BHe⁶⁺ at a bond length of 0.4: bounding the electron's mean position along the axis from both sides by a moment bootstrap

An electron moves around two fixed nuclei on the z axis: A, of charge 5, at z = −0.2, and B, of charge 2, at z = 0.2. The boron nucleus is A, not B. The electron's distances are a from A and b from B. E is the ground-state energy. In atomic units, without the constant Coulomb energy between A and B,
  H = −∇²/2 + V, with V = −5/a − 2/b.
Take it as known from a trial state that E ≤ −17.5588. The trial state's other means are not bounds, however. The task is to bound the electron's mean position along the axis in the exact state, without a basis set.

The configurations are |a − b| ≤ 0.4 ≤ a + b. Let c = (a² + b² − 0.16)/(2ab), the cosine of the angle between the directions to A and B. The lowest state is unique and has no nodes, so it is a function of a and b. With Δ = ∇²,
  |∇a|² = 1, |∇b|² = 1, ∇a·∇b = c, Δa = 2/a, Δb = 2/b.
The quantity to bound is the mean of O = 5a²/4 − 5b²/4. In the trial state, which comes from a large variational calculation, this mean is about −0.145 (computed).

Let ψ be the lowest state, ⟨X⟩ the mean of X with weight |ψ|², and g = ∇ ln ψ. For any function f, ⟨f(H − E)⟩ = 0, which after integrating by parts reads
  ⟨f|g|²/2 + f(V − E) − Δf/4⟩ = 0.
For any vector field Y, integrating by parts gives
  ⟨Y·g + div Y/2⟩ = 0,
where div(h∇v) = ∇h·∇v + hΔv. Here Y and ∇f must stay bounded near the charges, have no jumps, and grow at most like a power, so that no boundary term is left. The bootstrap keeps a few of these identities, forgets that they come from a wave function, and allows any probability distribution of the configuration and of g that satisfies them. The bound is the most extreme mean of any allowed distribution. An identity that this distribution already satisfies can't improve it alone. One that it violates may not either, if other distributions tie with it. To prove a bound, add the identities with multipliers, so that f and Y become sums. Completing the square in g gives
  ⟨f(V − E) − Δf/4 + div Y/2 − |Y|²/(2f)⟩ ≤ 0, provided that f ≥ 0.
As f ≥ 0, this stays true with E raised to −17.5588. Call the function in these brackets U. Then if O + U ≥ C everywhere, ⟨O⟩ ≥ C, and if O − U ≤ C everywhere, ⟨O⟩ ≤ C. “Proved” means that this was verified rigorously for all configurations by Bernstein subdivision. Proved bounds are rounded outwards. Limits are for ε → 0⁺, and a vanishing probability can still add to a mean that is large there. The distributions are rounded, so they meet even the kept identities only to within about 3% of their terms.

Each round scans a list of 27 simple identities for single additions, taking each f with its matching Y. It also looks for groups, by adding all the identities up to some degree and, if they gain, dropping the least useful in turn. It sets aside additions that gain too little, are numerically doubtful, or would bring more than 6 new identities or 14 in all. Of the rest it keeps the one with the largest estimate of ln(old gap/new gap)/(n + 1), even if another has a better bound. Here n is the number of identities added, and the gap is to the trial state's mean of O. Any other additions shown are picked afterwards, and only if their bounds are worse and don't nearly tie. The tests on the distributions also come afterwards, and play no part in the choice.

First the lower bound. Start with (1), (2) and (3):
  (1) f = 1: ⟨|g|²⟩/2 − 5⟨1/a⟩ − 2⟨1/b⟩ − E = 0.
  (2) Y = ∇a: ⟨∇a·g⟩ + ⟨1/a⟩ = 0.
  (3) Y = ∇b: ⟨∇b·g⟩ + ⟨1/b⟩ = 0.
No bound is found with these alone, so the search first adds (4) and (5):
  (4) f = b: ⟨b|g|²⟩/2 − ⟨1/b⟩/2 − 2 − 5⟨b/a⟩ − E⟨b⟩ = 0.
  (5) Y = b∇a: ⟨b∇a·g⟩ + ⟨b/a⟩ + ⟨c⟩/2 = 0.
With f = 0.0099 + 0.25b and Y = (0.03 + 1.3b)∇a + 0.167∇b, ⟨O⟩ ≥ −0.342 is proved.
The allowed distribution with the smallest ⟨O⟩ is about this one (computed), which no wave function has:
  probability 0.45 at a = 0.12, b = 0.52 (on the axis, on the side of A), with g = −5.05∇a − 1.2∇b
  probability 0.31 at a = 0.409, b = 0.055 (on the side of B), with g = −4.29∇a − 7.06∇b
  probability 0.24 at a = 0.144, b = 0.544 (on the axis, on the side of A), with g = −5.05∇a − 1.1∇b
  probability 0.17ε at a = 1/ε, b = 1/ε + 0.4 (far away, on the axis, on the side of A), with g = −5.2∇a

Round 1. Some of the candidate identities, tested on this distribution with E = −17.5588:
  (6) Y = b∇b: ⟨b∇b·g⟩ + 3/2 = 0.
    Here the left side is −3.29 + 1.50 ≈ −1.79.
  (7) f = b²: ⟨b²|g|²⟩/2 − 3/2 − 5⟨b²/a⟩ − 2⟨b⟩ − E⟨b²⟩ = 0.
    Here the left side tends to +∞.
  (8) Y = b²∇a: ⟨b²∇a·g⟩ + ⟨b²/a⟩ + ⟨bc⟩ = 0.
    Here the left side tends to −∞.
  (9) Y = b²∇b: ⟨b²∇b·g⟩ + 2⟨b⟩ = 0.
    Here the left side tends to −∞.
  (10) f = ab: ⟨ab|g|²⟩/2 − ⟨a/b⟩/2 − ⟨b/a⟩/2 − 2⟨a⟩ − 5⟨b⟩ − ⟨c⟩/2 − E⟨ab⟩ = 0.
    Here the left side tends to +∞.
  (11) Y = ab∇a: ⟨ab∇a·g⟩ + 3⟨b⟩/2 + ⟨ac⟩/2 = 0.
    Here the left side tends to −∞.
  (12) Y = ab∇b: ⟨ab∇b·g⟩ + 3⟨a⟩/2 + ⟨bc⟩/2 = 0.
    Here the left side tends to −∞.
  (13) Y = a∇a: ⟨a∇a·g⟩ + 3/2 = 0.
    Here the left side is −2.18 + 1.50 ≈ −0.68.
Adding identities to those kept so far would give (computed):
  (6): ⟨O⟩ ≥ −0.233
  (7), (8) and (9): ⟨O⟩ ≥ −0.235
  (10), (11) and (12): ⟨O⟩ ≥ −0.241
  (13): ⟨O⟩ ≥ −0.334
Keep (6). With f = 0.0163 + 0.185b and Y = (0.06 + b)∇a + (0.14 − 0.09b)∇b, ⟨O⟩ ≥ −0.236 is proved.
The allowed distribution with the smallest ⟨O⟩ is about this one (computed), which no wave function has:
  probability 0.805 at a = 0.155, b = 0.402 (on the side of A), with g = −5.1∇a − 1.1∇b
  probability 0.14 at a = 0.6, b = 1 (on the axis, on the side of A), with g = −5.27∇a − 0.25∇b
  probability 0.055 at a = 0.462, b = 0.062 (on the axis, on the side of B), with g = −4.39∇a − 4.84∇b

Round 2. Some of the candidate identities, tested on this distribution with E = −17.5588:
  (14) f = a²b: ⟨a²b|g|²⟩/2 − ⟨a²/b⟩/2 − 3⟨b⟩/2 − 2⟨a²⟩ − 5⟨ab⟩ − ⟨ac⟩ − E⟨a²b⟩ = 0.
    Here the left side is 0.91 − 0.14 − 0.70 − 0.16 − 0.68 − 0.14 + 1.03 ≈ 0.12.
  (15) Y = a²b∇a: ⟨a²b∇a·g⟩ + 2⟨ab⟩ + ⟨a²c⟩/2 = 0.
    Here the left side is −0.326 + 0.271 + 0.033 ≈ −0.022.
  (16) Y = a²b∇b: ⟨a²b∇b·g⟩ + 3⟨a²⟩/2 + ⟨abc⟩ = 0.
    Here the left side is −0.302 + 0.122 + 0.096 ≈ −0.084.
  (17) Y = a∇b: ⟨a∇b·g⟩ + ⟨a/b⟩ + ⟨c⟩/2 = 0.
    Here the left side is −0.966 + 0.804 + 0.180 ≈ 0.018.
  (13) as above.
    Here the left side is −1.36 + 1.50 ≈ 0.14.
Adding identities to those kept so far would give (computed):
  (14), (15) and (16): ⟨O⟩ ≥ −0.191
  (17): no gain (meaning under about 1% of what is left to gain)
  (13): ⟨O⟩ ≥ −0.232
Keep (14), (15) and (16). Leaving one of them out would give, for example (computed):
  (14) and (16) alone: no gain
  (14) and (15) alone: no gain
With f = 0.0162 + 0.137b + 0.012a²b and Y = (0.04 + 0.8b + 0.9a²b)∇a + (0.123 − 0.1b − 0.9a²b)∇b, ⟨O⟩ ≥ −0.193 is proved.
The allowed distribution with the smallest ⟨O⟩ is about this one (computed), which no wave function has:
  probability 0.511 at a = 0.229, b = 0.495 (on the side of A), with g = −5.45∇a − 0.59∇b
  probability 0.17 at a = 0.3, b = 0.61 (on the side of A), with g = −5.75∇a − 0.13∇b
  probability 0.13 at a = 0.39, b = 0.11 (on the side of B), with g = −4.55∇a − 3.08∇b
  probability 0.11 at a = 0.06, b = 0.34 (between A and B, on the side of A), with g = −4.99∇a − 1.4∇b
  probability 0.074 at a = 0.19, b = 0.45 (on the side of A), with g = −5.31∇a − 0.81∇b
  probability 0.005 at a = 1.68, b = 1.73 (on the side of A), with g = −18.7∇a + 14.3∇b

Round 3. Some of the candidate identities, tested on this distribution with E = −17.5588:
  (13) as above.
    Here the left side is −1.36 + 1.50 ≈ 0.14.
  (18) f = a²: ⟨a²|g|²⟩/2 − 3/2 − 2⟨a²/b⟩ − 5⟨a⟩ − E⟨a²⟩ = 0.
    Here the left side is 1.31 − 1.50 − 0.55 − 1.24 + 1.39 ≈ −0.59.
  (19) Y = a²∇a: ⟨a²∇a·g⟩ + 2⟨a⟩ = 0.
    Here the left side is −0.422 + 0.496 ≈ 0.074.
  (20) Y = a²∇b: ⟨a²∇b·g⟩ + ⟨a²/b⟩ + ⟨ac⟩ = 0.
    Here the left side is −0.306 + 0.274 + 0.124 ≈ 0.092.
  (21) f = a: ⟨a|g|²⟩/2 − ⟨1/a⟩/2 − 5 − 2⟨a/b⟩ − E⟨a⟩ = 0.
    Here the left side is 4.08 − 2.68 − 5.00 − 1.67 + 4.35 ≈ −0.92.
  (17) as above.
    Here the left side is −0.927 + 0.836 + 0.193 ≈ 0.102.
Adding identities to those kept so far would give (computed):
  (13): ⟨O⟩ ≥ −0.190
  (18), (19) and (20): ⟨O⟩ ≥ −0.169
  (20): ⟨O⟩ ≥ −0.182
  (13), (17) and (21): ⟨O⟩ ≥ −0.174
  (17): ⟨O⟩ ≥ −0.189
Keep (18), (19) and (20). Leaving one of them out would give, for example (computed):
  (18) and (20) alone: ⟨O⟩ ≥ −0.181
  (18) and (19) alone: ⟨O⟩ ≥ −0.182
With f = 0.05818 + 0.091b − 0.105a² + 0.134a²b and Y = (0.273 + 0.5b − 0.7a² + 1.5a²b)∇a + (0.103 − 0.12b + 0.4a² − 0.9a²b)∇b, ⟨O⟩ ≥ −0.17 is proved.
The allowed distribution with the smallest ⟨O⟩ is about this one (computed), which no wave function has:
  probability 0.522 at a = 0.164, b = 0.434 (on the side of A), with g = −5.07∇a − 0.53∇b
  probability 0.23 at a = 0.333, b = 0.187 (on the side of B), with g = −4.82∇a − 1.6∇b
  probability 0.21 at a = 0.474, b = 0.753 (on the side of A), with g = −5.93∇a + 0.4∇b
  probability 0.018 at a = 0.75, b = 0.35 (on the axis, on the side of B), with g = −6.1∇a − 1.9∇b
  probability 0.015 at a = 0.56, b = 0.76 (on the side of A), with g = −6.26∇a + 0.61∇b
  probability 0.005 at a = 0.005, b = 0.395 (between A and B, on the side of A), with g = −5∇a − 0.59∇b

Round 4. Some of the candidate identities, tested on this distribution with E = −17.5588:
  (12) as above.
    Here the left side is −0.539 + 0.425 + 0.119 ≈ 0.005.
  (17) as above.
    Here the left side is −0.925 + 0.789 + 0.194 ≈ 0.058.
  (13) as above.
    Here the left side is −1.52 + 1.50 ≈ −0.02.
Adding identities to those kept so far would give (computed):
  (12): ⟨O⟩ ≥ −0.1687
  (17): ⟨O⟩ ≥ −0.1633
  (13): ⟨O⟩ ≥ −0.1684
Keep (17). With f = 0.15608 + 0.0858b − 0.117a² + 0.171a²b and Y = (0.792 + 0.4b − 1.4a² + 2.3a²b)∇a + (0.12 + 0.27a − 0.15b + 0.8a² − 1.3a²b)∇b, ⟨O⟩ ≥ −0.1639 is proved.

Now the upper bound. Start with (1), (2) and (3).
No bound is found with these alone, so the search first adds (17) and (21).
With f = 0.023 + 0.094a and Y = 0.2∇a + (0.01 + 0.3a)∇b, ⟨O⟩ ≤ 0.07 is proved.
The allowed distribution with the largest ⟨O⟩ is about this one (computed), which no wave function has:
  probability 0.63 at a = 0.127, b = 0.39 (on the side of A), with g = −5.72∇a − 1.4∇b
  probability 0.37 at a = 0.66, b = 0.26 (on the axis, on the side of B), with g = −2.35∇a − 2.45∇b

Round 1. Some of the candidate identities, tested on this distribution with E = −17.5588:
  (5) as above.
    Here the left side is −1.90 + 2.08 + 0.21 ≈ 0.39.
  (7) as above.
    Here the left side is 2.01 − 1.50 − 3.96 − 0.68 + 2.12 ≈ −2.01.
  (8) as above.
    Here the left side is −0.679 + 0.792 + 0.117 ≈ 0.230.
  (9) as above.
    Here the left side is −0.300 + 0.684 ≈ 0.384.
  (18) as above.
    Here the left side is 2.04 − 1.50 − 1.29 − 1.62 + 3.01 ≈ 0.64.
  (19) as above.
    Here the left side is −0.833 + 0.648 ≈ −0.185.
  (20) as above.
    Here the left side is −0.793 + 0.646 + 0.251 ≈ 0.104.
  (6) as above.
    Here the left side is −0.92 + 1.50 ≈ 0.58.
Adding identities to those kept so far would give (computed):
  (5): ⟨O⟩ ≤ 0.032
  (7), (8) and (9): ⟨O⟩ ≤ 0.052
  (18), (19) and (20): ⟨O⟩ ≤ −0.074
  (6): ⟨O⟩ ≤ 0.036
Keep (18), (19) and (20). Leaving one of them out would give, for example (computed):
  (18) and (19) alone: ⟨O⟩ ≤ −0.015
  (18) and (20) alone: ⟨O⟩ ≤ −0.070
With f = 0.1633 − 0.015a + 0.2a² and Y = (0.81 − 0.3a²)∇a + (0.06 + 0.4a + a²)∇b, ⟨O⟩ ≤ −0.071 is proved.
The allowed distribution with the largest ⟨O⟩ is about this one (computed), which no wave function has:
  probability 0.432 at a = 0.213, b = 0.431 (on the side of A), with g = −4.71∇a − 1.1∇b
  probability 0.27 at a = 0.194, b = 0.416 (on the side of A), with g = −4.76∇a − ∇b
  probability 0.24 at a = 0.58, b = 0.42 (on the side of B), with g = −3.2∇a − 2.83∇b
  probability 0.058 at a = 0.13, b = 0.27 (between A and B, on the side of A), with g = −4.89∇a − 0.78∇b
  probability 0.82ε at a = ε, b = 0.4 + ε (at A), with g = −4.96∇a − 0.37∇b
  probability 0.51ε at a = 0.4 + ε, b = ε (at B), with g = −4.03∇a − 2.01∇b

Round 2. Some of the candidate identities, tested on this distribution with E = −17.5588:
  (6) as above.
    Here the left side is −1.28 + 1.50 ≈ 0.22.
  (5) as above.
    Here the left side is −2.12 + 2.08 + 0.18 ≈ 0.14.
  (8) as above.
    Here the left side is −0.889 + 0.854 + 0.165 ≈ 0.130.
Adding identities to those kept so far would give (computed):
  (6): ⟨O⟩ ≤ −0.080
  (5): ⟨O⟩ ≤ −0.098
  (8): ⟨O⟩ ≤ −0.096
Keep (5). With f = 0.0791 + 0.0126a + 0.08a² and Y = (0.31 + 0.23b − 0.2a²)∇a + (0.078 + 0.13a + 0.4a²)∇b, ⟨O⟩ ≤ −0.097 is proved.
The allowed distribution with the largest ⟨O⟩ is about this one (computed), which no wave function has:
  probability 0.633 at a = 0.249, b = 0.478 (on the side of A), with g = −4.67∇a − 1.55∇b
  probability 0.21 at a = 0.16, b = 0.29 (on the side of A), with g = −4.47∇a − 1.3∇b
  probability 0.15 at a = 0.7, b = 0.48 (on the side of B), with g = −2.54∇a − 2.87∇b
  probability 0.007 at a = 0.39, b = 0.01 (between A and B, on the side of B), with g = −2.93∇a − 1.97∇b
  probability 0.93ε at a = ε, b = 0.4 + ε (at A), with g = −5.08∇a − 0.99∇b

Round 3. Some of the candidate identities, tested on this distribution with E = −17.5588:
  (6) as above.
    Here the left side is −1.53 + 1.50 ≈ −0.03.
  (7) as above.
    Here the left side is 2.92 − 1.50 − 4.45 − 0.87 + 3.46 ≈ −0.44.
  (8) as above.
    Here the left side is −1.04 + 0.89 + 0.19 ≈ 0.04.
  (13) as above.
    Here the left side is −1.52 + 1.50 ≈ −0.02.
Adding identities to those kept so far would give (computed):
  (6), (7) and (8): ⟨O⟩ ≤ −0.120
  (6): no gain
  (13): ⟨O⟩ ≤ −0.100
Keep (6), (7) and (8). Leaving one of them out would give, for example (computed):
  (6) and (7) alone: ⟨O⟩ ≤ −0.105
  (6) and (8) alone: ⟨O⟩ ≤ −0.101
With f = 0.0744 − 0.0122a + 0.171a² − 0.117b² and Y = (0.3124 + 0.14b + 0.13a² − 0.6b²)∇a + (0.0578 + 0.1a − 0.11b + 0.6a²)∇b, ⟨O⟩ ≤ −0.118 is proved.

Round 4. Adding identities to those kept so far would give (computed):
  (4): ⟨O⟩ ≤ −0.1225
  (9) and (11): ⟨O⟩ ≤ −0.1294
  (9): ⟨O⟩ ≤ −0.1215
  (11): ⟨O⟩ ≤ −0.1233
Keep (9) and (11). With f = 0.09501 + 0.0197a + 0.154a² − 0.13b² and Y = (0.3703 + 0.427b + 0.12a² + 0.35ab − b²)∇a + (0.12305 + 0.176a − 0.31b + 0.4a² + 0.14b²)∇b, ⟨O⟩ ≤ −0.1287 is proved.

Together, −0.1639 ≤ ⟨O⟩ ≤ −0.1287.